Raising a lower bound with batches of operators: 8 electrons in 6 orbitals of the molecule C=C(O)F

The molecule C₂H₃FO (SMILES C=C(O)F, with its heavy atoms numbered from the left). Bond lengths in Å: C1–C2 1.32; C2–O 1.34. We keep 8 electrons in 6 localized RHF/6-31G orbitals, and freeze the other 24. Filled in the mean field: 1 = σ(C2–O), 2 = sp(O), 3 = p(O), 4 = π(C1–C2). Empty: 5 = π*(C1–C2), 6 = σ*(C2–O).

Let a_p and b_p remove an up and a down electron from orbital p, and E_pq = a_p†a_q + b_p†b_q. Then H = Σ h_pq E_pq + ½ Σ (pq|rs) (E_pq E_rs − δ_qr E_ps) is defined by these rounded integrals, with h_pq = h_qp and (pq|rs) = (qp|rs) = (rs|pq). Any others are set to zero. That can drop small repulsion integrals. With that and the rounding, this H is only a model of the active space. Energies are in millihartree.
h11 = −5000, h22 = −4624, h33 = −4375, h44 = −2642, h55 = −2557, h66 = −3596, h12 = −298, h16 = 558, h26 = 102, h34 = −172, h35 = −352, h45 = 452
(11|11) = 835, (11|22) = 590, (11|33) = 636, (11|44) = 359, (11|55) = 416, (11|66) = 730, (22|22) = 888, (22|33) = 699, (22|44) = 254, (22|55) = 298, (22|66) = 549, (33|33) = 741, (33|44) = 273, (33|55) = 322, (33|66) = 572, (44|44) = 468, (44|55) = 466, (44|66) = 383, (55|55) = 492, (55|66) = 442, (66|66) = 699
(12|12) = 36, (13|13) = 58, (14|14) = 12, (15|15) = 17, (16|16) = 185, (23|23) = 85, (25|25) = 8, (26|26) = 38, (34|34) = 7, (35|35) = 37, (36|36) = 26, (45|45) = 138, (46|46) = 17, (56|56) = 30
(11|12) = 26, (11|16) = −81, (11|26) = −53, (11|34) = 31, (11|35) = 50, (11|45) = −116, (22|12) = 36, (22|16) = −167, (22|26) = 17, (22|34) = 7, (22|35) = 108, (22|45) = −54, (33|12) = 28, (33|16) = −159, (33|34) = 12, (33|35) = 108, (33|45) = −64, (44|16) = 68, (44|26) = −24, (44|35) = −40, (55|16) = 69, (55|26) = −29, (55|34) = 7, (55|35) = −33, (55|45) = −28, (66|12) = 11, (66|16) = −30, (66|26) = −43, (66|34) = 28, (66|35) = 35, (66|45) = −123
(12|16) = −26, (12|26) = −25, (12|35) = 7, (12|45) = 6, (13|14) = 13, (13|23) = 37, (13|25) = 12, (13|36) = −28, (13|46) = 12, (13|56) = −23, (14|15) = −13, (14|46) = 14, (14|56) = −18, (15|36) = −10, (15|46) = −15, (15|56) = 19, (16|26) = −13, (16|34) = 10, (16|35) = −60, (16|45) = −36, (23|25) = 24, (23|36) = −17, (23|56) = −9, (25|56) = −7, (26|35) = 8, (26|45) = 14, (34|45) = −28, (35|45) = −6, (46|56) = −21

E₀ is the lowest energy of this finite-basis H for 8 electrons with total spin 0. ⟨H⟩ is linear in the moments γ_pq = ⟨E_pq⟩ and Γ(pq|rs) = ⟨E_pq E_rs⟩ − δ_qr γ_ps, the spin-free one- and two-electron reduced density matrices (RDMs). As H is real, we can take the state to be real, with γ_pq = γ_qp and Γ(pq|rs) = Γ(rs|pq) = Γ(qp|sr). Minimizing ⟨H⟩ over all values of the moments that meet a chosen set of necessary conditions is a semidefinite program, and gives a lower bound (the variational 2-RDM method, or bootstrap).

Our operators are the excitations E_pq, the triplet excitations M_pq = √6 b_p†a_q, the singlet pairs S_pq = b_q a_p + b_p a_q, the triplet pairs T_pq = √6 a_q a_p, the hole pairs S† and T†, and c_p = √2 a_p and c†. The square roots only clear fractions. Averaging a state over all directions of its spin leaves γ and Γ unchanged, so we always do so, for trial states too. Then γ and Γ determine the averages of our operators' products, through ⟨a_p†a_q⟩ = γ_pq/2, ⟨a_p†b_r†b_s a_q⟩ = [2Γ(pq|rs) + Γ(ps|rq)]/6 and ⟨a_p†a_r†a_s a_q⟩ = [Γ(pq|rs) − Γ(ps|rq)]/6, and the same with a and b exchanged.

The N-representability conditions that we impose are:
- Sum rules, two for the number of electrons and one for the total spin: Σ γ_pp = 8, Σ_r Γ(pq|rr) = 7γ_pq and Σ_r Γ(pr|rq) = −2γ_pq.
- The square O†O has ⟨O†O⟩ ≥ 0 for every real combination O of the operators in a chosen basis, so that their moment matrix ⟨A†B⟩ is positive semidefinite. It has a block for each type of operator, and the constant 1 counts as type E. Complete blocks give the P (S, T), Q (S†, T†) and G (E, M) conditions.

For a cubic operator O, the three-body terms cancel in the anticommutator {O†, O} = O†O + OO†, which we take as its square. So ⟨{O†, O}⟩ ≥ 0 is one more condition on the same moments (Erdahl). Cubic operators in the basis get blocks of their own, with entries ⟨{A†, B}⟩. The blocks Ec and Ma hold the products E_pq c_r (spin 1/2) and M_pq a_r (spin 3/2), and if complete they give the T2 condition. Sc and Ta hold S_pq c_r (spin 1/2) and T_pq a_r (spin 3/2), and give T1. Not all are independent, as S_pq c_r + S_qr c_p + S_rp c_q = 0.

This H is small enough to diagonalize, so we do that first. To make a trial state, we take the main kets of the exact lowest state, and optimize and round their amplitudes. This trial state, which we don't normalize, gives an upper bound. In its kets, pq creates the singlet pair a_p†b_q† + a_q†b_p†, and pp creates a_p†b_p†.
ψ = 1000|11 22 33 44⟩ − 190|11 22 33 55⟩ − 76|22 33 44 66⟩ − 31|11 22 34 55⟩ − 25|11 22 44 55⟩ + 24|16 22 35 44⟩ − 19|11 33 44 66⟩ − 16|12 33 44 66⟩ + 16|22 33 55 66⟩ − 15|14 22 33 56⟩ − 14|11 22 44 66⟩ − 12|11 26 33 44⟩ − 8|11 26 33 45⟩ − 8|11 26 35 44⟩ − 7|11 22 33 66⟩ − 7|11 22 35 44⟩ − 6|13 22 44 56⟩ + 6|16 22 44 55⟩ − 6|22 33 44 55⟩ − 5|11 22 33 45⟩ + 5|16 22 33 45⟩ + 4|11 33 55 66⟩ + 4|12 33 55 66⟩ + 4|16 22 33 44⟩ + 4|16 22 34 55⟩ − 4|22 35 44 66⟩ + 3|11 22 55 66⟩ + 3|11 24 33 56⟩ − 3|11 33 44 55⟩ − 2|11 26 44 55⟩ + 2|22 44 55 66⟩ + |11 22 35 66⟩ + |11 26 33 55⟩ − |11 35 44 66⟩ − |12 33 44 55⟩ − |12 35 44 66⟩ − |13 22 46 55⟩ − |16 22 33 55⟩
Its energy is U ≈ −19554.362, and its correlation energy, counted from its first ket, is 52. The orbitals hold 1.98, 2.00, 1.99, 1.93, 0.08 and 0.02 electrons. By the gap we mean U minus the lower bound, and by a gain or loss a rise or fall of the lower bound. We also use E₀ to judge our progress and decide when to stop.

We start with every linear and quadratic operator in the basis. The bound is then −19556.064.

For a large molecule, one solve for each operator is too slow, so here we add batches of up to 8. A candidate is an operator or small group that would give its block a negative eigenvalue at the minimizer, and its square is that of the lowest eigenvector. In each round we shortlist up to 80 candidates, by cheap estimates that use ψ. Choices are made before rounding, and ties or very near ties are broken arbitrarily. Gains, losses and computed bounds follow from the rounded gaps, so a very small gain or loss shows as zero. Moments, matrix entries, weights and other diagnostics are each rounded from unrounded values, so they can disagree in the last digits, or show as zero when small. Numbers are computed in floating point unless they are called proved. Proved bounds are rounded outwards, and the windows between them come from the printed numbers, as do percentages. By the minimizer we mean the optimal moments, taken near their analytic centre if they aren't unique.

If a square averages to −v at the minimizer, forcing it up to zero should raise the bound by about kv²/2, where k is its stiffness. A new operator often gains more than that, since it allows other squares too. One extra solve gives the stiffness of every square: 1/k = gᵀ(∇²Φ)⁻¹g, where g is the gradient of that average with respect to the independent moments, and Φ = −μ Σ log det is the interior-point solver's barrier, summed over the blocks and scalar inequalities, at the central path's point with μ = gap/200.

Candidates can overlap, if they push the minimizer the same way. With C_ij = g_iᵀ(∇²Φ)⁻¹g_j, the overlap of two is C_ij/√(C_ii C_jj), and a batch's joint estimate is the maximum of w·v − wᵀCw/2 over weights w ≥ 0. We fill batches in several ways: by violation per operator, by estimate per operator, by whatever adds most to the joint estimate per operator, and by estimate within each of the two most promising blocks, if that gives a full batch that is new. To offset the factors √6, we divide the violations in blocks Ma and Ta by 1.5 before comparing them. We then solve again for each batch and keep the best. The gains of single candidates and pairs are shown only for comparison, and the pairs are mostly those with the lowest and highest overlaps.

The dual solution is a certificate: it writes ⟨H⟩ as the bound plus nonnegative terms, such as weighted squares. A term's slack is its value in ψ, so the slacks add up to the gap and show where the bound, or ψ, falls short. In a tight certificate, an operator's square can therefore have a large weight only if the operator nearly annihilates ψ. A certificate's split into squares isn't unique, so squares that we quote in different places can come from different splits.

Round 1. The gap is 1.702.
Slack in each block or other part of the certificate, leaving out any that rounds to zero: E 0.86, M 0.22, S 0.07, S† 0.19, T† 0.36.
Terms with most slack, taking at most one from each block: the square of E31 − 0.98 E56 + 0.45 E41 − 0.37 E15 + … with weight 71 has 0.32; the square of T16† − 0.23 T35† + 0.1 T26† + 0.05 T34† + … with weight 162 has 0.24; the square of M16 − 0.38 M45 − 0.31 M35 + 0.26 M33 + … with weight 70 has 0.11.
The candidates in any of the batches:
add | lowest eigenvector of the enlarged matrix | eigenvalue −v | eigenvector's square in ψ | k | kv²/2 | gain
E14c3, E64c5, E65c3, E65c4 | 0.7 E64c5 − 0.6 E14c3 − 0.3 E65c4 + 0.3 E65c3 | −0.0020 | 0.0048 | 26000 | 0.052 | 0.060
E14c5, E15c4, E41c5, E65c5 | 0.7 E15c4 − 0.6 E14c5 + 0.3 E65c5 + 0.07 E41c5 | −0.0039 | 0.0051 | 17000 | 0.13 | 0.127
E14c5, E15c4, E65c5 | 0.8 E15c4 − 0.6 E14c5 + 0.3 E65c5 | −0.0031 | 0.0051 | 16000 | 0.077 | 0.084
M11a6, M14a5, M41a5, M55a6 | 0.8 M11a6 + 0.5 M14a5 − 0.2 M55a6 + 0.2 M41a5 | −0.0026 | 0.0043 | 20000 | 0.068 | 0.070
M14a6, M41a6, M43a5, M44a5 | 0.9 M44a5 + 0.4 M41a6 + 0.2 M14a6 − 0.1 M43a5 | −0.0040 | 0.0022 | 23000 | 0.18 | 0.171
Some pairs of them:
one | other | overlap | gain from both
E14c3, E64c5, E65c3, E65c4 | M14a6, M41a6, M43a5, M44a5 | 0.32 | 0.197
E14c5, E15c4, E41c5, E65c5 | M11a6, M14a5, M41a5, M55a6 | 0.65 | 0.132
E14c5, E15c4, E65c5 | M11a6, M14a5, M41a5, M55a6 | 0.47 | 0.110
E14c5, E15c4, E65c5 | M14a6, M41a6, M43a5, M44a5 | 0.16 | 0.249
The batches:
filled by | candidates | sum of estimates | joint estimate | gain
most violated | E14c5, E15c4, E65c5; M14a6, M41a6, M43a5, M44a5 | 0.257 | 0.23 | 0.249
highest estimates | M14a6, M41a6, M43a5, M44a5; E14c5, E15c4, E41c5, E65c5 | 0.31 | 0.24 | 0.261
best joint estimate | M14a6, M41a6, M43a5, M44a5; E14c5, E15c4, E65c5 | 0.257 | 0.23 | 0.249
block Ma only | M14a6, M41a6, M43a5, M44a5; M11a6, M14a5, M41a5, M55a6 | 0.248 | 0.19 | 0.210
block Ec only | E14c5, E15c4, E41c5, E65c5; E14c3, E64c5, E65c3, E65c4 | 0.182 | 0.13 | 0.190
We keep E14c5, E15c4, E41c5, E65c5, M14a6, M41a6, M43a5 and M44a5. The new certificate has E41c5 in the square of E15c4 − 0.5 E14c5 + 0.25 E65c5 + 0.04 E41c5, with weight 36.

Round 2. The gap is 1.441.
The candidates in any of the batches:
add | eigenvector | −v | in ψ | k | kv²/2 | gain
E13c4, E14c4, E65c3, E65c4 | 0.8 E65c4 − 0.4 E13c4 − 0.2 E14c4 − 0.2 E15c4 + … | −0.0017 | 0.0018 | 28000 | 0.040 | 0.057
E13c5 | 0.7 E14c5 − 0.5 E15c4 − 0.3 E13c5 − 0.2 E65c5 + … | −0.00081 | 0.0044 | 26000 | 0.009 | 0.018
E41c1, E51c6, E52c6, E56c1 | 0.7 E51c6 − 0.6 E56c1 − 0.3 E52c6 + 0.2 E41c1 | −0.0023 | 0.0051 | 15000 | 0.040 | 0.039
E63c4 | 0.9 E15c4 − 0.4 E14c5 + 0.2 E65c5 + 0.018 E63c4 + … | −0.0012 | 0.0023 | 89000 | 0.064 | 0.058
E64c3 | 0.8 E14c5 − 0.5 E15c4 − 0.3 E65c5 + 0.03 E64c3 + … | −0.0035 | 0.0018 | 50000 | 0.31 | 0.184
E64c5 | 0.7 E15c4 − 0.6 E14c5 + 0.3 E64c5 + 0.2 E65c5 + … | −0.00081 | 0.0039 | 69000 | 0.023 | 0.033
M21a6, M54a6, M61a6, M62a6 | 0.9 M61a6 + 0.3 M21a6 − 0.3 M62a6 + 0.1 M54a6 | −0.0033 | 0.0019 | 13000 | 0.071 | 0.081
M33a5 | 0.8 M44a5 + 0.5 M33a5 + 0.3 M41a6 + 0.1 M14a6 + … | −0.0014 | 0.0011 | 48000 | 0.047 | 0.066
M34a5 | 0.7 M34a5 − 0.7 M44a5 − 0.3 M41a6 + 0.2 M43a5 + … | −0.0015 | 0.0016 | 15000 | 0.017 | 0.034
M51a2 | 0.7 M44a5 + 0.7 M41a6 + 0.1 M14a6 − 0.009 M51a2 + … | −0.00040 | 0.0012 | 170000 | 0.014 | 0.025
M53a4 | 0.7 M44a5 + 0.6 M43a5 + 0.3 M41a6 − 0.1 M53a4 + … | −0.0019 | 0.0018 | 16000 | 0.029 | 0.054
M61a4 | 0.8 M44a5 + 0.5 M41a6 − 0.1 M43a5 − 0.016 M61a4 + … | −0.0013 | 0.0011 | 110000 | 0.093 | 0.085
Some pairs of them:
one | other | overlap | gain from both
E64c3 | E64c5 | 0.41 | 0.227
M33a5 | M53a4 | 0.46 | 0.110
M34a5 | M53a4 | −0.11 | 0.090
M51a2 | M53a4 | −0.32 | 0.086
The batches:
filled by | candidates | sum of estimates | joint estimate | gain
most violated | E64c3; E63c4; M53a4; M34a5; M33a5; M61a4; E13c5; E64c5 | 0.592 | 0.41 | 0.414
highest estimates | E64c3; M61a4; E63c4; M33a5; M53a4; E64c5; M34a5; M51a2 | 0.597 | 0.43 | 0.437
best joint estimate | E64c3; M61a4; E41c1, E51c6, E52c6, E56c1; M51a2; M53a4 | 0.486 | 0.46 | 0.308
block Ec only | E64c3; E63c4; E64c5; E13c4, E14c4, E65c3, E65c4; E13c5 | 0.446 | 0.33 | 0.300
block Ma only | M61a4; M33a5; M53a4; M21a6, M54a6, M61a6, M62a6; M34a5 | 0.257 | 0.19 | 0.267
We keep E63c4, E64c3, E64c5, M33a5, M34a5, M51a2, M53a4 and M61a4. To see why E14c5 and E64c3 go together, note that E14c5|16 22 35 44⟩ = −E64c3|11 22 33 44⟩. These kets have amplitudes 24 and 1000 in ψ, so they cancel in E14c5 + 0.024 E64c3. Its square averages to 0.0058 in ψ, against 0.0085 for E14c5 alone. The new certificate has E64c3 in the square of E14c5 − 0.92 E15c4 − 0.35 E65c5 + 0.04 E64c3 + …, with weight 36.

Round 3. The gap is 1.004.
Terms with most slack: the square of E16 + 0.31 E44 + 0.31 E55 − 0.76 + … with weight 555 has 0.14; the square of E14c5 − 0.92 E15c4 − 0.35 E65c5 − 0.25 E64c5 + … with weight 36 has 0.10.
The candidates in any of the batches:
add | eigenvector | −v | in ψ | k | kv²/2 | gain
E13c5 | 0.8 E14c5 − 0.5 E15c4 − 0.3 E13c5 − 0.2 E65c5 + … | −0.00045 | 0.0012 | 45000 | 0.005 | 0.011
E23c5 | 0.7 E15c4 − 0.6 E14c5 − 0.3 E23c5 + 0.2 E65c5 + … | −0.00033 | 0.0015 | 110000 | 0.006 | 0.008
E24c5 | 0.7 E14c5 − 0.5 E15c4 − 0.5 E24c5 − 0.3 E65c5 + … | −0.00053 | 0.0013 | 45000 | 0.006 | 0.013
E25c3 | 0.9 E14c5 − 0.3 E15c4 − 0.3 E65c5 − 0.2 E25c3 + … | −0.00016 | 0.0013 | 220000 | 0.003 | 0.004
E63c3 | 0.7 E14c5 − 0.6 E15c4 − 0.3 E65c5 − 0.007 E63c3 + … | −0.00010 | 0.0013 | 820000 | 0.004 | 0.007
E63c5 | 0.7 E14c5 − 0.6 E15c4 − 0.3 E64c5 + 0.04 E63c5 + … | −0.00015 | 0.0014 | 300000 | 0.003 | 0.007
E64c4 | 0.8 E14c5 − 0.4 E15c4 − 0.4 E65c5 − 0.04 E64c4 + … | −0.00050 | 0.00088 | 310000 | 0.039 | 0.033
E66c6 | 0.7 E14c5 − 0.6 E15c4 − 0.2 E65c5 + 0.06 E66c6 + … | −0.000062 | 0.0013 | 870000 | 0.002 | 0.004
M11a3 | 0.6 M41a6 − 0.5 M33a5 + 0.4 M44a5 − 0.1 M11a3 + … | −0.00017 | 0.00071 | 98000 | 0.001 | 0.003
M11a5 | 0.7 M43a5 + 0.6 M34a5 + 0.4 M11a5 − 0.1 M33a5 + … | −0.00094 | 0.00068 | 26000 | 0.011 | 0.016
M13a6 | 0.8 M43a5 + 0.3 M34a5 − 0.3 M33a5 + 0.2 M13a6 + … | −0.00063 | 0.00063 | 36000 | 0.007 | 0.014
M24a6 | 0.8 M44a5 + 0.6 M41a6 + 0.2 M43a5 − 0.03 M24a6 + … | −0.00014 | 0.00063 | 270000 | 0.003 | 0.007
M31a6 | 0.6 M33a5 + 0.5 M41a6 + 0.3 M44a5 + 0.2 M31a6 + … | −0.000028 | 0.00016 | 390000 | <0.001 | 0.001
M51a6 | 0.9 M41a6 + 0.4 M44a5 + 0.3 M51a6 + 0.06 M14a6 + … | −0.00025 | 0.00092 | 86000 | 0.003 | 0.008
M53a5 | 0.6 M33a5 + 0.5 M44a5 + 0.3 M53a5 − 0.3 M34a5 + … | −0.00049 | 0.00052 | 63000 | 0.008 | 0.020
M54a5 | 0.8 M44a5 − 0.4 M34a5 − 0.3 M54a5 + 0.2 M41a6 + … | −0.00060 | 0.00058 | 47000 | 0.008 | 0.025
M61a3 | 0.9 M43a5 − 0.2 M41a6 + 0.2 M44a5 − 0.016 M61a3 + … | −0.00058 | 0.00091 | 33000 | 0.006 | 0.010
M61a5 | 0.7 M41a6 + 0.6 M44a5 + 0.4 M33a5 + 0.015 M61a5 + … | −0.000057 | 0.00040 | 1000000 | 0.002 | 0.005
M63a6 | 0.6 M41a6 + 0.5 M33a5 + 0.5 M44a5 − 0.1 M63a6 + … | −0.00020 | 0.00036 | 150000 | 0.003 | 0.008
M65a6 | 0.7 M43a5 + 0.5 M34a5 + 0.4 M65a6 + 0.3 M44a5 + … | −0.0012 | 0.00066 | 19000 | 0.014 | 0.019
Some pairs of them:
one | other | overlap | gain from both
E23c5 | M31a6 | −0.04 | 0.009
E63c3 | E66c6 | 0.95 | 0.009
M13a6 | M61a3 | 0.92 | 0.014
M31a6 | M65a6 | −0.35 | 0.051
The batches:
filled by | candidates | sum of estimates | joint estimate | gain
most violated | M65a6; M11a5; E24c5; E64c4; E13c5; M13a6; M54a5; M61a3 | 0.096 | 0.063 | 0.127
highest estimates | E64c4; M65a6; M11a5; M54a5; M53a5; M13a6; E24c5; E23c5 | 0.099 | 0.065 | 0.117
best joint estimate | E64c4; M53a5; M65a6; M51a6; M54a5; M61a5; M31a6; M11a3 | 0.075 | 0.076 | 0.155
block Ec only | E64c4; E24c5; E23c5; E13c5; E63c3; E63c5; E25c3; E66c6 | 0.068 | 0.040 | 0.093
block Ma only | M65a6; M11a5; M54a5; M53a5; M13a6; M61a3; M63a6; M24a6 | 0.060 | 0.029 | 0.106
We keep E64c4, M11a3, M31a6, M51a6, M53a5, M54a5, M61a5 and M65a6. Note that E65c5|11 22 33 55⟩ = E64c4|11 22 33 44⟩. These kets have amplitudes −190 and 1000 in ψ, so they cancel in E65c5 + 0.19 E64c4. Its square averages to 0.018 in ψ, against 0.087 for E65c5 alone. The new certificate has E64c4 in the square of E15c4 − 0.99 E14c5 + 0.53 E65c5 + 0.05 E64c4 + …, with weight 29.

Round 4. The gap is 0.849.
Slack by part: E 0.30, M 0.05, S 0.03, S† 0.14, T† 0.16, Ec 0.06, Ma 0.11.
The candidates in any of the batches:
add | eigenvector | −v | in ψ | k | kv²/2 | gain
E13c4, E65c3, E65c4 | 0.9 E15c4 − 0.3 E14c5 + 0.2 E65c5 + 0.2 E65c4 + … | −0.00043 | 0.00092 | 100000 | 0.009 | 0.017
E24c5 | 0.6 E14c5 − 0.5 E15c4 − 0.4 E24c5 − 0.4 E65c5 + … | −0.00030 | 0.00078 | 92000 | 0.004 | 0.010
E25c3 | 0.8 E14c5 − 0.4 E65c5 − 0.2 E25c3 − 0.2 E15c4 + … | −0.00021 | 0.00062 | 260000 | 0.006 | 0.005
E45c1 | 0.8 E15c4 − 0.5 E14c5 + 0.3 E65c5 + 0.03 E45c1 + … | −0.000086 | 0.00078 | 620000 | 0.002 | 0.005
E55c6, E66c6 | 0.7 E14c5 − 0.6 E15c4 − 0.4 E65c5 − 0.2 E64c5 + … | −0.00012 | 0.00075 | 930000 | 0.007 | 0.007
E63c3 | 0.7 E14c5 − 0.5 E15c4 − 0.4 E65c5 − 0.011 E63c3 + … | −0.00021 | 0.00066 | 860000 | 0.019 | 0.013
M11a4 | 0.8 M41a6 + 0.3 M31a6 − 0.3 M11a4 − 0.2 M53a5 + … | −0.00052 | 0.00072 | 29000 | 0.004 | 0.008
M11a5 | 0.5 M43a5 + 0.5 M34a5 + 0.4 M31a6 + 0.3 M11a5 + … | −0.00043 | 0.00075 | 190000 | 0.018 | 0.023
M13a6 | 0.7 M31a6 + 0.5 M43a5 + 0.3 M33a5 + 0.3 M13a6 + … | −0.00077 | 0.00034 | 77000 | 0.023 | 0.036
M15a6 | 0.7 M44a5 − 0.4 M34a5 − 0.4 M54a5 + 0.007 M15a6 + … | −0.00012 | 0.00043 | 120000 | 0.001 | 0.003
M22a5 | 0.5 M65a6 + 0.5 M43a5 + 0.4 M34a5 − 0.3 M22a5 + … | −0.00038 | 0.00067 | 230000 | 0.017 | 0.023
M25a6 | 0.5 M43a5 + 0.5 M65a6 + 0.4 M34a5 + 0.007 M25a6 + … | −0.00023 | 0.00077 | 380000 | 0.010 | 0.016
M33a4 | 0.5 M33a4 − 0.5 M54a5 + 0.3 M65a6 + 0.3 M34a5 + … | −0.0010 | 0.00052 | 51000 | 0.026 | 0.026
M33a4, M52a6 | 0.5 M51a6 − 0.4 M33a4 − 0.4 M65a6 + 0.3 M54a5 + … | −0.0015 | 0.0010 | 40000 | 0.045 | 0.054
M43a4 | 0.5 M44a5 + 0.4 M43a4 + 0.3 M65a6 − 0.3 M54a5 + … | −0.00033 | 0.00073 | 120000 | 0.007 | 0.014
M52a6 | 0.7 M51a6 − 0.4 M65a6 − 0.3 M31a6 − 0.2 M52a6 + … | −0.00091 | 0.0018 | 27000 | 0.011 | 0.018
M61a3 | 0.7 M31a6 + 0.6 M43a5 + 0.2 M33a5 − 0.022 M61a3 + … | −0.0013 | 0.00035 | 70000 | 0.059 | 0.098
M64a6 | 0.8 M41a6 − 0.4 M44a5 − 0.2 M64a6 − 0.2 M43a5 + … | −0.00050 | 0.00086 | 43000 | 0.005 | 0.010
Some pairs of them:
one | other | overlap | gain from both
E55c6, E66c6 | E63c3 | 0.85 | 0.020
M11a4 | M22a5 | −0.12 | 0.035
M11a5 | M22a5 | 0.92 | 0.023
M13a6 | M52a6 | −0.22 | 0.062
The batches:
filled by | candidates | sum of estimates | joint estimate | gain
most violated | M61a3; M33a4; M52a6; M13a6; M11a4; M64a6; E24c5; M11a5 | 0.150 | 0.10 | 0.207
highest estimates | M61a3; M33a4; M13a6; E63c3; M11a5; M22a5; M52a6; M25a6 | 0.183 | 0.11 | 0.202
best joint estimate | M61a3; M33a4, M52a6; E63c3; M11a4; M22a5; E45c1; M15a6 | 0.147 | 0.13 | 0.208
block Ma only | M61a3; M33a4; M13a6; M11a5; M22a5; M52a6; M25a6; M43a4 | 0.171 | 0.095 | 0.199
block Ec only | E63c3; E25c3; E24c5; E13c4, E65c3, E65c4; E55c6, E66c6 | 0.045 | 0.027 | 0.054
We keep E45c1, E63c3, M11a4, M15a6, M22a5, M33a4, M52a6 and M61a3. The new certificate has E63c3 in the square of E15c4 − 0.77 E14c5 + 0.43 E65c5 + 0.012 E63c3 + …, with weight 32.

Round 5. The gap is 0.641.
Terms with most slack: the square of E16 − 0.3 E35 + 0.28 E44 − 0.78 + … with weight 482 has 0.13; the square of M41a6 + 0.79 M51a6 − 0.7 M43a5 − 0.69 M33a4 + … with weight 24 has 0.05; the square of E15c4 − 0.77 E14c5 + 0.43 E65c5 + 0.24 E64c5 + … with weight 32 has 0.035.
The candidates in any of the batches:
add | eigenvector | −v | in ψ | k | kv²/2 | gain
E13c4, E65c3, E65c4 | 0.9 E15c4 − 0.2 E14c5 + 0.2 E65c5 − 0.1 E13c4 + … | −0.00020 | 0.00057 | 200000 | 0.004 | 0.008
E14c4 | 0.8 E15c4 − 0.5 E14c5 + 0.3 E65c5 + 0.03 E14c4 + … | −0.000066 | 0.00058 | 550000 | 0.001 | 0.003
E25c4 | 0.8 E14c5 − 0.4 E25c4 − 0.3 E65c5 + 0.2 E15c4 + … | −0.00018 | 0.00034 | 150000 | 0.002 | 0.003
E55c6, E66c6 | 0.7 E15c4 − 0.6 E14c5 + 0.3 E65c5 + 0.2 E64c5 + … | −0.000077 | 0.00052 | 940000 | 0.003 | 0.004
E63c5 | 0.7 E15c4 − 0.6 E14c5 + 0.3 E65c5 − 0.023 E63c5 + … | −0.000047 | 0.00058 | 670000 | 0.001 | 0.002
M12a3 | 0.5 M51a6 − 0.4 M33a4 + 0.4 M54a5 − 0.08 M12a3 + … | −0.00021 | 0.00057 | 240000 | 0.005 | 0.010
M13a6 | 0.4 M13a6 − 0.4 M65a6 + 0.4 M51a6 + 0.3 M54a5 + … | −0.00045 | 0.00074 | 90000 | 0.009 | 0.019
M21a3 | 0.4 M34a5 + 0.4 M41a6 + 0.3 M33a4 − 0.2 M21a3 + … | −0.00010 | 0.00028 | 900000 | 0.005 | 0.008
M21a4 | 0.6 M21a4 + 0.5 M51a6 + 0.4 M11a4 + 0.3 M54a5 + … | −0.00041 | 0.0016 | 45000 | 0.004 | 0.008
M21a4, M31a2 | 0.6 M51a6 + 0.5 M21a4 + 0.4 M11a4 + 0.3 M11a3 + … | −0.00064 | 0.0015 | 44000 | 0.009 | 0.020
M21a5 | 0.5 M34a5 + 0.4 M65a6 − 0.4 M22a5 − 0.1 M21a5 + … | −0.00017 | 0.00017 | 310000 | 0.004 | 0.009
M31a2 | 0.6 M51a6 − 0.4 M33a4 − 0.4 M33a5 − 0.2 M31a2 + … | −0.00020 | 0.00069 | 260000 | 0.005 | 0.009
M41a2 | 0.7 M51a6 + 0.4 M41a6 − 0.3 M33a4 + 0.04 M41a2 + … | −0.00026 | 0.0010 | 160000 | 0.005 | 0.013
M43a4 | 0.6 M34a5 + 0.4 M43a4 − 0.3 M33a4 + 0.3 M54a5 + … | −0.00015 | 0.00030 | 300000 | 0.003 | 0.007
Some pairs of them:
one | other | overlap | gain from both
E13c4, E65c3, E65c4 | E25c4 | −0.12 | 0.021
E14c4 | E55c6, E66c6 | 0.79 | 0.008
E55c6, E66c6 | E63c5 | 0.80 | 0.007
M12a3 | M41a2 | 0.52 | 0.026
The batches:
filled by | candidates | sum of estimates | joint estimate | gain
most violated | M13a6; M21a4; E25c4; M41a2; M12a3; M31a2; M21a5; M43a4 | 0.037 | 0.026 | 0.083
highest estimates | M13a6; M12a3; M31a2; M41a2; M21a5; M21a3; M21a4; M43a4 | 0.040 | 0.026 | 0.091
best joint estimate | M13a6; M12a3; M43a4; M21a5; E25c4; M21a4, M31a2; M21a3 | 0.037 | 0.030 | 0.080
block Ec only | E25c4; E55c6, E66c6; E13c4, E65c3, E65c4; E14c4; E63c5 | 0.011 | 0.008 | 0.031
We keep M12a3, M13a6, M21a3, M21a4, M21a5, M31a2, M41a2 and M43a4.

Round 6. The gap is 0.550.
The candidates in any of the batches:
add | eigenvector | −v | in ψ | k | kv²/2 | gain
E23c5 | 0.8 E14c5 − 0.4 E65c5 − 0.3 E15c4 − 0.1 E23c5 + … | −0.000040 | 0.00046 | 660000 | 0.001 | 0.001
E24c5 | 0.8 E14c5 − 0.4 E15c4 − 0.4 E65c5 − 0.2 E24c5 + … | −0.000053 | 0.00045 | 430000 | 0.001 | 0.001
E24c5, E55c6, E66c6 | 0.8 E14c5 − 0.4 E15c4 − 0.4 E65c5 − 0.2 E64c5 + … | −0.00014 | 0.00038 | 400000 | 0.004 | 0.006
E25c3 | 0.9 E14c5 − 0.4 E65c5 − 0.2 E15c4 − 0.1 E25c3 + … | −0.000037 | 0.00044 | 750000 | 0.001 | 0.001
E25c4 | 0.9 E14c5 − 0.4 E65c5 − 0.3 E25c4 − 0.1 E64c5 + … | −0.00011 | 0.00036 | 250000 | 0.002 | 0.002
E25c5 | 0.8 E14c5 − 0.4 E15c4 − 0.4 E65c5 − 0.004 E25c5 + … | −0.000030 | 0.00049 | 1100000 | <0.001 | 0.001
E55c6, E66c6 | 0.8 E14c5 − 0.4 E15c4 − 0.4 E65c5 − 0.2 E64c5 + … | −0.000085 | 0.00045 | 1100000 | 0.004 | 0.004
E63c5 | 0.8 E14c5 − 0.4 E15c4 − 0.4 E65c5 + 0.023 E63c5 + … | −0.000051 | 0.00052 | 800000 | 0.001 | 0.002
M12a5 | 0.5 M13a6 + 0.5 M22a5 + 0.4 M12a5 + 0.2 M54a5 + … | −0.00038 | 0.00037 | 200000 | 0.014 | 0.023
M22a3 | 0.5 M22a3 − 0.5 M13a6 + 0.3 M65a6 + 0.3 M43a4 + … | −0.00035 | 0.00045 | 140000 | 0.009 | 0.020
M23a6 | 0.6 M13a6 + 0.4 M44a5 − 0.4 M65a6 + 0.2 M23a6 + … | −0.00032 | 0.00044 | 250000 | 0.013 | 0.022
M24a6 | 0.5 M13a6 − 0.4 M65a6 + 0.4 M44a5 − 0.04 M24a6 + … | −0.00022 | 0.00046 | 210000 | 0.005 | 0.010
M25a6 | 0.6 M21a3 + 0.4 M43a4 + 0.3 M33a5 + 0.017 M25a6 + … | −0.00028 | 0.00037 | 98000 | 0.004 | 0.008
M32a6 | 0.6 M13a6 − 0.5 M32a6 + 0.3 M44a5 − 0.3 M65a6 + … | −0.00030 | 0.00025 | 280000 | 0.013 | 0.025
M42a6 | 0.7 M41a6 − 0.4 M42a6 + 0.3 M51a6 − 0.2 M21a3 + … | −0.00015 | 0.00039 | 110000 | 0.001 | 0.004
M62a3 | 0.7 M13a6 − 0.4 M65a6 + 0.3 M44a5 − 0.011 M62a3 + … | −0.00051 | 0.00025 | 270000 | 0.035 | 0.045
M63a6 | 0.4 M11a3 − 0.4 M43a4 + 0.4 M13a6 − 0.3 M63a6 + … | −0.00021 | 0.00029 | 420000 | 0.009 | 0.020
Some pairs of them:
one | other | overlap | gain from both
E24c5 | M25a6 | −0.36 | 0.011
E24c5 | M32a6 | −0.01 | 0.028
E25c5 | E55c6, E66c6 | 0.93 | 0.006
M22a3 | M63a6 | 0.95 | 0.020
The batches:
filled by | candidates | sum of estimates | joint estimate | gain
most violated | M62a3; M12a5; M22a3; M23a6; M32a6; M25a6; M24a6; M63a6 | 0.102 | 0.040 | 0.087
highest estimates | M62a3; M12a5; M23a6; M32a6; M63a6; M22a3; M24a6; M25a6 | 0.102 | 0.040 | 0.087
best joint estimate | M62a3; M25a6; E24c5, E55c6, E66c6; E25c4; M12a5; M42a6 | 0.060 | 0.055 | 0.087
block Ec only | E55c6, E66c6; E25c4; E63c5; E24c5; E23c5; E25c3; E25c5 | 0.010 | 0.005 | 0.017
We keep M12a5, M22a3, M23a6, M24a6, M25a6, M32a6, M62a3 and M63a6.

Round 7. The gap is 0.463.
Slack by part: E 0.212, M 0.003, S 0.027, S† 0.034, T† 0.022, Ec 0.032, Ma 0.133.
The candidates in any of the batches:
add | eigenvector | −v | in ψ | k | kv²/2 | gain
E13c4, E65c3, E65c4 | 0.8 E15c4 − 0.5 E14c5 + 0.3 E65c5 + 0.1 E64c5 + … | −0.00012 | 0.00049 | 420000 | 0.003 | 0.006
E13c4, E65c3, E65c4, E66c6 | 0.7 E15c4 − 0.5 E14c5 + 0.3 E65c5 + 0.1 E64c5 + … | −0.00015 | 0.00046 | 530000 | 0.006 | 0.009
E13c5 | 0.8 E14c5 − 0.5 E15c4 − 0.3 E65c5 − 0.2 E13c5 + … | −0.000073 | 0.00046 | 420000 | 0.001 | 0.003
E24c5 | 0.7 E14c5 − 0.5 E15c4 − 0.4 E65c5 − 0.2 E24c5 + … | −0.00012 | 0.00043 | 560000 | 0.004 | 0.006
E25c4 | 0.8 E14c5 − 0.4 E25c4 − 0.3 E65c5 + 0.2 E15c4 + … | −0.000088 | 0.00033 | 290000 | 0.001 | 0.002
E55c6, E66c6 | 0.7 E14c5 − 0.5 E15c4 − 0.4 E65c5 − 0.2 E64c5 + … | −0.000079 | 0.00044 | 1500000 | 0.005 | 0.005
E66c6 | 0.7 E14c5 − 0.5 E15c4 − 0.4 E65c5 + 0.05 E66c6 + … | −0.000043 | 0.00048 | 1500000 | 0.001 | 0.003
M12a4 | 0.7 M22a5 + 0.3 M21a4 + 0.3 M41a6 + 0.07 M12a4 + … | −0.000078 | 0.00022 | 320000 | 0.001 | 0.004
M22a4 | 0.8 M22a5 + 0.2 M23a6 − 0.2 M22a4 − 0.2 M31a2 + … | −0.00010 | 0.00012 | 220000 | 0.001 | 0.005
M42a6 | 0.8 M41a6 + 0.4 M51a6 − 0.2 M42a6 + 0.2 M31a6 + … | −0.000061 | 0.00033 | 250000 | <0.001 | 0.003
M62a4 | 0.7 M22a5 − 0.4 M31a2 − 0.3 M12a5 − 0.013 M62a4 + … | −0.00027 | 0.00052 | 95000 | 0.003 | 0.011
M64a6 | 0.7 M22a5 − 0.2 M54a5 − 0.2 M33a5 − 0.2 M64a6 + … | −0.000089 | 0.00011 | 350000 | 0.001 | 0.005
Some pairs of them:
one | other | overlap | gain from both
E13c4, E65c3, E65c4 | E25c4 | −0.30 | 0.019
E55c6, E66c6 | M62a4 | −0.06 | 0.017
M12a4 | M64a6 | 0.76 | 0.007
M22a4 | M64a6 | 0.98 | 0.005
The batches:
filled by | candidates | sum of estimates | joint estimate | gain
most violated | M62a4; E24c5; E25c4; E13c5; M22a4; M64a6; M12a4; E66c6 | 0.013 | 0.009 | 0.036
highest estimates | E24c5; M62a4; E55c6, E66c6; M64a6; M22a4; E25c4; E13c5 | 0.016 | 0.010 | 0.034
best joint estimate | E24c5; M62a4; E25c4; E13c4, E65c3, E65c4, E66c6; M42a6 | 0.014 | 0.015 | 0.046
block Ec only | E24c5; E55c6, E66c6; E25c4; E13c5; E13c4, E65c3, E65c4 | 0.014 | 0.008 | 0.041
We keep E13c4, E24c5, E25c4, E65c3, E65c4, E66c6, M42a6 and M62a4. The new certificate has E65c3 in the square of E15c4 − 0.54 E25c4 + 0.47 E14c5 − 0.05 E65c3 + …, with weight 54, and its cross terms with E65c3 supply 5.3 of the coefficient 20 of Γ(16|34) in ⟨H⟩.

Round 8. The gap is 0.417.
The candidates in any of the batches:
add | eigenvector | −v | in ψ | k | kv²/2 | gain
E13c3 | 0.7 E15c4 + 0.5 E14c5 − 0.4 E25c4 + 0.05 E13c3 + … | −0.000030 | 0.00016 | 3800000 | 0.002 | 0.004
E14c3, E14c4, E55c6 | 0.8 E14c5 − 0.4 E65c5 − 0.3 E25c4 − 0.2 E65c4 + … | −0.00012 | 0.00025 | 1100000 | 0.008 | 0.012
E14c4 | 0.8 E14c5 − 0.4 E25c4 − 0.3 E65c5 + 0.05 E14c4 + … | −0.000055 | 0.00023 | 1700000 | 0.003 | 0.006
E14c4, E55c6 | 0.8 E14c5 − 0.4 E65c5 − 0.3 E25c4 − 0.2 E65c4 + … | −0.00010 | 0.00026 | 1500000 | 0.008 | 0.010
E15c3 | 0.8 E15c4 − 0.3 E14c5 + 0.3 E65c5 − 0.2 E15c3 + … | −0.000080 | 0.00041 | 410000 | 0.001 | 0.003
E15c5 | 0.7 E14c5 + 0.5 E15c4 − 0.4 E25c4 − 0.009 E15c5 + … | −0.000066 | 0.00019 | 1800000 | 0.004 | 0.007
E23c3 | 0.6 E14c5 + 0.6 E15c4 − 0.5 E25c4 − 0.09 E23c3 + … | −0.000024 | 0.00016 | 4500000 | 0.001 | 0.004
E25c3 | 0.9 E15c4 + 0.2 E24c5 − 0.2 E14c5 − 0.2 E25c3 + … | −0.000076 | 0.00032 | 740000 | 0.002 | 0.004
E45c2 | 0.6 E15c4 + 0.6 E14c5 − 0.5 E25c4 − 0.013 E45c2 + … | −0.000025 | 0.00017 | 4000000 | 0.001 | 0.003
E51c4 | 0.9 E15c4 − 0.3 E14c5 + 0.2 E65c5 − 0.009 E51c4 + … | −0.000056 | 0.00031 | 770000 | 0.001 | 0.003
E55c6 | 0.8 E14c5 − 0.4 E65c5 − 0.3 E15c4 − 0.013 E55c6 + … | −0.000048 | 0.00030 | 2000000 | 0.002 | 0.004
E56c5 | 0.8 E14c5 − 0.4 E65c5 − 0.3 E25c4 + 0.02 E56c5 + … | −0.000031 | 0.00026 | 3300000 | 0.002 | 0.004
E63c5 | 0.8 E14c5 − 0.4 E65c5 − 0.3 E15c4 + 0.04 E63c5 + … | −0.000074 | 0.00031 | 960000 | 0.003 | 0.006
M12a4 | 0.6 M22a5 + 0.4 M21a4 + 0.3 M41a6 + 0.08 M12a4 + … | −0.000089 | 0.00025 | 390000 | 0.002 | 0.007
Some pairs of them:
one | other | overlap | gain from both
E13c3 | E23c3 | 0.96 | 0.005
E15c3 | E45c2 | 0.11 | 0.006
E55c6 | E56c5 | 0.91 | 0.006
E63c5 | M12a4 | −0.11 | 0.013
The batches:
filled by | candidates | sum of estimates | joint estimate | gain
most violated | E15c3; E25c3; E63c5; E15c5; M12a4; E51c4; E14c4; E55c6 | 0.018 | 0.009 | 0.044
highest estimates | E15c5; E14c4, E55c6; E63c5; E25c3; E13c3; E56c5; M12a4 | 0.023 | 0.011 | 0.039
best joint estimate | E15c5; E63c5; M12a4; E14c3, E14c4, E55c6; E25c3; E45c2 | 0.020 | 0.012 | 0.038
block Ec only | E15c5; E14c4, E55c6; E63c5; E25c3; E13c3; E56c5; E23c3 | 0.022 | 0.009 | 0.032
We keep E14c4, E15c3, E15c5, E25c3, E51c4, E55c6, E63c5 and M12a4.

With 64 operators added, the bound is −19554.735 and the gap is 0.373. We stop here to keep the program small.

To judge what completing one block would gain, we can add up kv²/2 over the negative eigenvectors that it would have at the last minimizer:
block | lowest eigenvalue | Σ kv²/2 | gain
Ec | −0.0015 | 0.33 | 0.315
Ma | −0.0028 | 0.047 | 0.095
Sc | −0.0028 | 0.049 | 0.061
Ta | 0.0001 | 0 | 0.000
Completing every cubic block would leave a gap of 0.057.

Call an orbital full if it holds over 1.5 electrons in ψ, empty if under 0.5, and otherwise half-full. This is what the bound loses when a whole class of operators is taken out of the basis, leaving aside the constant and any linear operators:
block | takes electrons from | puts them into | operators | loss
Ec | full, full | full | 2 | 0.010
Ec | empty, full | full | 8 | 0.095
Ec | empty, empty | full | 1 | 0.003
Ec | full, full | empty | 5 | 0.094
Ec | empty, empty | empty | 3 | 0.057
Ec | empty, full | empty | 4 | 0.058
Ma | full, full | full | 11 | 0.091
Ma | empty, full | full | 15 | 0.381
Ma | empty, empty | full | 2 | 0.034
Ma | full, full | empty | 6 | 0.180
Ma | empty, full | empty | 6 | 0.095
Ma | empty, empty | empty | 1 | 0.070

The sum-of-squares certificate for the conditions that we chose, rounded to rational numbers and verified in exact arithmetic, proves E₀ ≥ −19554.736. These are some of its main squares:
weight | operator | slack
266 | M11a3 − 0.98 M43a4 − 0.97 M63a6 − 0.97 M53a5 + … | 0.0004
142 | M22a5 + 0.64 M13a6 + 0.52 M44a5 + 0.3 M33a5 + … | 0.026
101 | M31a6 + 0.65 M43a5 − 0.37 M33a5 − 0.35 M13a6 + … | 0.016
86 | E14c5 − 0.55 E25c4 − 0.44 E65c5 + 0.38 E15c4 + … | 0.027
37 | M41a6 + 0.68 M65a6 − 0.67 M21a3 + 0.63 M34a5 + … | 0.026
16 | M32a6 − 0.93 M65a6 + 0.67 M13a6 + 0.65 M21a4 + … | 0.021
Since M41a6 takes an electron from the nearly empty σ*(C2–O), and its adjoint puts an electron into the nearly full σ(C2–O), both nearly annihilate ψ, and its square averages to only 0.0016 there.
Since M32a6 puts an electron into the nearly full p(O), and its adjoint puts an electron into the nearly full sp(O), both nearly annihilate ψ, and its square averages to only 0.0069 there.

With the trial state, we have proved −19554.736 ≤ E₀ ≤ −19554.361, a window of 0.375, or 0.72% of ψ's correlation energy. Our earlier diagonalization gave E₀ ≈ −19554.398, so the lower bound is off by 0.338 and the upper by 0.037.